Relaxation of a shock in a biased exclusion process with up to 3 particles a site

A particle hops from a site with a to a neighbour with b at rate u(a)v(b) times 9/10 to the right and 1/10 to the left, where u(1…3) = 1, 1, 2 and v(0…2) = 1, 1, 2. Detailed balance makes minus the generator similar to a symmetric H = Σhᵢ on the infinite chain. Bound Δ, the infimum of its positive spectrum over finite changes to the empty chain, the full chain and the kink that is empty on the left and full on the right.

All bounds are rounded outwards (lower ones down, upper ones up). The percentage width comes from the printed bounds, as does the percentage after “more than”, which is rounded up.

By occupations, minus the generator has these nonzero blocks on one bond:
01 10: [[1,−1], [−9,9]]/10, eigenvalues 0, 1
02 11 20: [[1,−1,0], [−9,10,−1], [0,−9,9]]/10, eigenvalues 0, 7/10, 13/10
03 12 21 30: [[2,−2,0,0], [−18,19,−1,0], [0,−9,11,−2], [0,0,−18,18]]/10, characteristic polynomial x(x − 2)(25x² − 75x + 41), eigenvalues 0, (15 − √61)/10, 2, (15 + √61)/10
13 22 31: [[1,−1,0], [−9,10,−1], [0,−9,9]]/5, eigenvalues 0, 7/5, 13/5
23 32: [[2,−2], [−18,18]]/5, eigenvalues 0, 4
The largest eigenvalue of any block is at most 4. The slowest blocks on two bonds are
001 010 100: [[1,−1,0], [−9,10,−1], [0,−9,9]]/10, eigenvalues 0, 7/10, 13/10
002 011 020 101 110 200: [[1,−1,0,0,0,0], [−9,11,−1,−1,0,0], [0,−9,10,0,−1,0], [0,−9,0,10,−1,0], [0,0,−9,−9,19,−1], [0,0,0,0,−9,9]]/10, characteristic polynomial x(x − 1)(50x² − 100x + 41)(50x² − 150x + 91), eigenvalues 0, (10 − 3√2)/10, (15 − √43)/10, 1, (10 + 3√2)/10, …
3 particles: eigenvalues 0, 0.630, 0.858, 0.937, 1.35, …
4 particles: eigenvalues 0, 0.802, 1.04, 1.21, 7/5, …
5 particles: eigenvalues 0, 0.712, 1.26, 1.32, 1.67, …
6 particles: eigenvalues 0, 0.739, 1.43, 1.78, 1.87, …
133 223 232 313 322 331: [[1,−1,0,0,0,0], [−9,12,−2,−1,0,0], [0,−18,20,0,−2,0], [0,−9,0,10,−1,0], [0,0,−18,−9,28,−1], [0,0,0,0,−9,9]]/5, eigenvalues 0, 1.28, 1.73, 2.44, 4.07, …

Upper bounds. A lone particle or hole has the band w(1 − (3/5)cos k), with w = 1 or 4, so Δ ≤ 2/5. A kink's sector has exactly one zero mode, so by min–max the second level of any truncation is at least Δ. The configurations …00233…, …001133…, …003233…, …0010133…, …002033…, …0012233…, …0033233… give [[5,−1,−4,0,0,0,0], [−9,13,0,−1,−1,−2,0], [−36,0,42,0,0,−2,−4], [0,−9,0,13,0,0,0], [0,−9,0,0,12,0,0], [0,−18,−18,0,0,44,0], [0,0,−36,0,0,0,42]]/10, whose lowest level is about 0.0159 and whose second is at most 0.861. A droplet, a few particles in the empty chain or holes in the full one, has no zero mode, so its first level counts. It is taken up to translation, at k = 0. Keeping more and more configurations:
sector of | configurations kept | Δ ≤ | seconds, including any abandoned larger truncations
…0033… | 5, 22, 198 | 1.26, 0.629, 0.455 | 0.6
…00133… | 7, 27, 232 | 0.887, 0.586, 0.451 | 0.7
…00233… | 7, 27, 232 | 0.861, 0.567, 0.446 | 0.7
…00200… | 3, 5, 9, 15, 31 | 0.663, 0.643, 0.641, 0.641, 0.641 | 0.04
…00300… | 6, 15, 45, 120, 496 | 1.07, 0.991, 0.975, 0.974, 0.974 | 1
…003100… | 10, 31, 122, 441 | 1.45, 1.30, 1.26, 1.26 | 1
…33133… | 3, 5, 9, 15, 31 | 1.59, 1.58, 1.58, 1.58, 1.58 | 0.04
…33033… | 6, 15, 45, 120, 496 | 1.64, 1.63, 1.63, 1.63, 1.63 | 1
…330233… | 10, 31, 122, 441 | 1.73, 1.70, 1.70, 1.70 | 1

Lower bounds. Let εₘ be the least nonzero level of m consecutive terms with open ends. Terms more than 1 apart commute, so their products are ≥ 0, and ‖h‖ ≤ 4. Squaring the block and adding its translates, as Knabe did, then gives Δ ≥ (mεₘ − 4)/(m − 1), which no length below makes positive. More flexibly, a semidefinite program makes Σᵢⱼhᵢhⱼ/(m − |i − j|) − γΣhᵢ/m + Y⊗1 − 1⊗Y ≥ 0 on the block, where Y acts on the excited states of m − 1 terms, within each class of strings that they connect. Over all translates Y cancels and only distant products are missing, so H² ≥ γH and Δ ≥ γ.
m | largest matrix | εₘ ≥ | particles in it | unknowns in Y | γ | seconds
2 | 12 | 0.5757 | 2 | 14 | 0.399999 | 0.05
3 | 44 | 0.5145 | 2 | – | not run | 0.01
4 | 155 | 0.4803 | 2 | – | not run | 0.08
5 | 580 | 0.4594 | 2 | – | not run | 1

What mattered at m = 2. Each version of that inequality is limited by a worst block state (uncertified), whose products at distance 0, 1, … add up to about the best γ, in units of its energy. With Y = 0 it has 41, 59% of its energy on successive terms, whereas Y forces equal shares.
version | % of its energy in the leading parts of h, by particles n on the bond | products by distance | γ
Y = 0 | n = 2: 64, n = 1: 36 | 0.844, −0.504 | 0.340
full | n = 1: 100 | 1.000, −0.600 | 0.399999

So 0.399999 ≤ Δ ≤ 2/5, a width of under 0.001% of the upper bound. No kink or droplet has a positive level more than 0.00025% below the lower of the lone particle's and hole's bands.